Relaxation rate of the East model

In equilibrium the sites of an infinite chain independently hold 0 or 1, with probabilities 1/4 and 3/4. Site i is redrawn at rate 1 if site i + 1 is 1, and is frozen otherwise. Bound the generator's gap Δ.

All bounds are rounded outwards (lower ones down, upper ones up). The percentage width comes from the printed bounds.

Minus the generator is H = Σhᵢ, where hᵢ = g(1 − average over site i), and the rate g depends on the context, which is written with a dot for that site. A site with 1 on its right is always mobile, so that string can spread to free any site, and only constants are invariant.

On 2 free sites (in parentheses) between fixed ones, the nonzero blocks of H are
(00,01,10,11)1: [[3,−3,0,0], [−1,4,0,−3], [0,0,3,−3], [0,−1,−1,2]]/4, eigenvalues 0, 1/2, 1, 3/2
(01,11)0: [[3,−3], [−1,1]]/4, eigenvalues 0, 1

On 3 free sites, the nonzero blocks of H are
(000,001,010,011,100,101,110,111)1: [[3,−3,0,0,0,0,0,0], [−1,4,0,−3,0,0,0,0], [0,0,6,−3,0,0,−3,0], [0,−1,−1,5,0,0,0,−3], [0,0,0,0,3,−3,0,0], [0,0,0,0,−1,4,0,−3], [0,0,−1,0,0,0,4,−3], [0,0,0,−1,0,−1,−1,3]]/4, characteristic polynomial x(2x − 1)(x − 1)²(2x − 3)²(4x² − 10x + 3), eigenvalues 0, (5 − √13)/4, 1/2, 1 (×2), 3/2 (×2), …
(001,011,101,111)0: [[3,−3,0,0], [−1,4,0,−3], [0,0,3,−3], [0,−1,−1,2]]/4, eigenvalues 0, 1/2, 1, 3/2
(010,110)0: [[3,−3], [−1,1]]/4, eigenvalues 0, 1

A short certificate, checked exactly, is M = 0.5{h₁,h₂} + 0.5{h₂,h₃} + {h₁,h₃} + 0.2h₁ + 0.45h₂ + 0.25h₃ ≥ 0, with h² = h. The anticommutators have total weight 1 at each distance up to 2, as in H², and farther terms commute and have products ≥ 0. So the translates of M add up to at most H² − 0.1H, and Δ ≥ 0.1.

Upper bounds. A test function Σₓe^(ikx)uₓ gives Δ ≤ f/S, its Dirichlet form over its variance, per site. Below, [w] is 1 where the string w occurs and 0 elsewhere. For u = [000000] at k = 0, f sums probability × rate × |change|² over one direction of each move that contributes: 00000(1→0)1 9/16384 × 1/4 × 1. S is the Fourier sum of the covariances at all distances, and both come from unrounded values. The best few distinct bounds from each length of string, with k the best multiple of π/2 or π/3 for each u:
u | mean | covariance at distance 0, 1, … | k | S | f | Δ ≤
[0] | 1/4 | 3/16 | 0 | 3/16 | 9/64 | 3/4
[00] | 1/16 | 15/256, 3/256 | 0 | 21/256 | 9/256 | 3/7
[10] | 3/16 | 39/256, −9/256 | π | 57/256 | 27/256 | 9/19
[000] | 1/64 | 63/4096, 15/4096, 3/4096 | 0 | 99/4096 | 9/1024 | 4/11
[100] | 3/64 | 183/4096, −9/4096, −9/4096 | π/2 | 201/4096 | 27/1024 | 36/67
[0000] | 1/256 | 255/65536, 63/65536, 15/65536, 3/65536 | 0 | 417/65536 | 9/4096 | 48/139
[00000] | 1/1024 | 0.000976, 0.000243, 0.0000601, 0.0000143, … | 0 | 1695/1048576 | 9/16384 | 192/565
[000000] | 1/4096 | 0.000244, 0.0000610, 0.0000152, 3.76×10⁻⁶, … | 0 | 6813/16777216 | 9/65536 | 256/757
Optimizing u on 2, 3, 7, 9 sites (2, 4, 64, 256 parameters, 0.3 s) gives Δ ≤ 0.425, 0.321, 0.219, 0.206.

Lower bounds. Let εₘ be the least nonzero level of m consecutive terms with the worst fixed boundary. Terms more than 1 apart commute, so their products are ≥ 0, and ‖h‖ ≤ 1. Squaring the block and adding its translates, as Knabe did, then gives Δ ≥ (mεₘ − 1)/(m − 1). Gosset and Mozgunov's weights j(m + 1 − j) on the terms give (275/288)(ε₉ − 3/55) at m = 9. More flexibly, a semidefinite program makes Σᵢⱼhᵢhⱼ/(m − |i − j|) − γΣhᵢ/m + Y⊗1 − 1⊗Y ≥ 0 on the block, where Y acts on the excited states of m − 1 terms, within each class of strings that they connect. Over all translates Y cancels and only distant products are missing, so H² ≥ γH and Δ ≥ γ.
m | largest matrix | εₘ ≥ | that boundary | Knabe | Gosset–Mozgunov | unknowns in Y | γ | seconds
2 | 4 | 1/2 | …1 | none | none | 1 | none | <0.01
3 | 8 | 0.3486 | …1 | 0.0229 | 0.0675 | 7 | 0.155 | 0.02
4 | 16 | 0.2868 | …1 | 0.0490 | 0.103 | 35 | 0.171 | 0.03
5 | 32 | 0.2543 | …1 | 0.0678 | 0.121 | 155 | 0.175 | 0.06
6 | 64 | 0.2349 | …1 | 0.0818 | 0.132 | 651 | 0.177 | 0.2
7 | 128 | 0.2222 | …1 | 0.0925 | 0.138 | 2667 | 0.177 | 4
8 | 256 | 0.2134 | …1 | 0.101 | 0.142 | – | not run | 0.04
9 | 512 | 0.2070 | …1 | 0.107 | 0.145 | – | not run | 0.2

What mattered at m = 6. Each version of that inequality is limited by a worst block state (uncertified), whose products at distance 0, 1, … add up to about the best γ, in units of its energy. With Y = 0 it has 6, 18, 26, 26, 18, 6% of its energy on successive terms, whereas Y forces equal shares.
version | products by distance | γ
Y = 0 | 1.0000, −0.9481, 0.0376, 0.0026, 0.0003, ≈0 | 0.0923
no products beyond distance 1 | 1.0000, −0.9043 | 0.0957
full | 1.000, −0.860, 0.033, 0.003, 0.001, 0.0002 | 0.177

So 0.177 ≤ Δ ≤ 0.206, a width of 14% of the upper bound.